Delsarte–Yudin and Cohn–Woo three-point bounds for 5 particles on the sphere S² with the long-range repulsion −√r

N = 5 classical particles lie on the unit sphere in ℝ³, and r is the chord between two. The energy E sums −√r over all 10 pairs, and E₀ is its minimum.

Bounds are rounded outwards (lower ones down, upper ones up). The percentages that pairs and triples leave or close come from the printed bounds.

With t = x·y = 1 − r²/2, a pair has f(t) = −(2 − 2t)^(1/4). The zonal polynomials of S² are P₁ = t, P₂ = (3t² − 1)/2, P₃ = (5t³ − 3t)/2, P₄ = (35t⁴ − 30t² + 3)/8, … By the addition theorem, each structure factor S_k = 1 + (2/5) Σ_pairs P_k(t) is a sum of squares. For h = Σ c_k P_k,
E = 12.5 c₀ − 2.5 h(1) + Σ_pairs (f − h) + 2.5 Σ_(k≥1) c_k S_k,
so E₀ ≥ 12.5 c₀ − 2.5 h(1) if h ≤ f and c₁, c₂, … ≥ 0.

Where should h touch f? The uniform moments are ⟨t^j⟩ = 0, 1/3, 0, … If S₁ to S_m vanished, a particle's 4 partners would have Σ t^j = 5⟨t^j⟩ − 1 = −1, 2/3, −1, … up to j = m. Rule m, the Gauss or Radau quadrature for these sums, puts w partners at each root t of a polynomial. As f's derivatives are nonnegative, its Hermite interpolant there is an h ≤ f. Each has c_k ≥ 0, and proves E₀ ≥ 2.5 Σ w f. The last column is the rule's own 1 + Σ w P_(m+1)(t), which no real configuration can make negative. All entries are calculated from the unrounded t and w.
m | polynomial | t (w) | f(t) | lower bound | S_(m+1)
1 | 4t + 1 | −1/4 (4) | −1.257 | −12.5744 | −0.63
2 | (t + 1)(9t + 1) | −1 (0.63), −1/9 (3.38) | −1.414, −1.221 | −12.5115 | 0.93
At m = 3, 3t² + 6t + 1 has a root outside (−1, 1). Rule 2 has S₄ = 2.7, S₅ = −0.29, S₆ = 0.83, S₇ = 1.1, S₈ = 2.2. Imposing S_k ≥ 0 up to k = 14 gives −12.5106.

For an explicit h of degree 2, round the nodes to −1, −0.1, −0.1 (doubled where h is tangent). Calculated unrounded and shown to 5 decimals, f's divided differences are
order 0: −1.41421, −1.21788, −1.21788
order 1: 0.21814, 0.27679
order 2: 0.06516
h = −1.41421 + 0.21814(t + 1) + 0.06516(t + 1)(t + 0.1)
= −1.18955 + 0.28982t + 0.06516t²
= −1.16783 + 0.28982 P₁ + 0.04344 P₂.
Here f − h = (t + 1)(t + 0.1)² f⁽³⁾(ξ)/6 ≥ 0, h(1) = −0.8346 and E₀ ≥ −12.512.

Could real particles follow rule 2? Call its shells A, B. The polynomials ℓ_a = Σ ℓ_ak P_k that are 1 on shell a and 0 on the others are −0.125 − 1.125 P₁, 1.125 + 1.125 P₁. Sums of their products would be uniform averages, so a pair in shell c, at t, would carry 5 Σ ℓ_ak ℓ_bk P_k(t)/n_k − ℓ_a(1)δ_bc − ℓ_b(1)δ_ac triangles with the other sides a and b, where n_k = 1, 3 counts harmonics. The table uses the unrounded t and ℓ.
ab on c | Gram determinant | count
AA on A | −4 | 0.469
AB on A | −1.235 | −0.844
BB on A | −0.049 | 4.219
AA on B | −1.235 | −0.156
AB on B | −0.049 | 0.781
BB on B | 0.96 | 1.594
The count is negative for AB on A and AA on B. The count is positive, although a negative determinant forbids the triangle, for AA on A, BB on A and AB on B.

For three distinct particles x, y, z let u = x·y, v = x·z, p = y·z − uv and q = (1 − u²)(1 − v²). The zonal polynomials of the azimuths about x become Q₀ = 1, Q₁ = p, Q₂ = 2p² − q, Q₃ = 4p³ − 3pq, Q₄ = 8p⁴ − 8p²q + q², Q₅ = 16p⁵ − 20p³q + 5pq², … Averaged over triples, M_k[i, j] = 3⟨u^i v^j Q_k⟩ + ⟨u^(i+j) (1 − u²)^k⟩ is positive semidefinite, by the same addition theorem, and the Gram determinant requires q ≥ p². A semidefinite program adds this up to total degree D, and interval arithmetic verifies its bound.
D | moments | nearest shells t (w) with w > 0.06, uncertified | lower bound | seconds
4 | 10 | −1 (0.4), −0.6 (0.7), −0.05 (2.8) | −12.50194 | 0.2
6 | 22 | −1 (0.4), −0.5 (1.2), 0 (2.4) | −12.49767830 | 0.8

The best of 1000 numerical descents has, numerically, the point group D3h and 2 kinds of site (3 + 2). Its pairs lie at t = −1 (×1), −1/2 (×3), 0 (×6), where f = −1.414, −1.316, −1.189. Its verified energy gives −12.49767830 ≤ E₀ ≤ −12.49767829. Random positions average −11.314, so the correlation energy (the amount that the upper bound saves) is 1.184. Pairs alone leave 1.1% of the correlation energy. Triples close 67.0% of that at D = 4 and over 99.9% at D = 6, leaving under 10⁻⁵%.

At D = 4 the gain over pairs (uncertified) falls to under 1% without M₁ and 31% without M₂. It stays above 95% without any one of q ≥ p² and M₀. At D = 6, no pair's slack can exceed the gap, so interval bounds on it show that a ground state has every r in [1.413, 1.415], [1.731, 1.733] or [1.999, 2].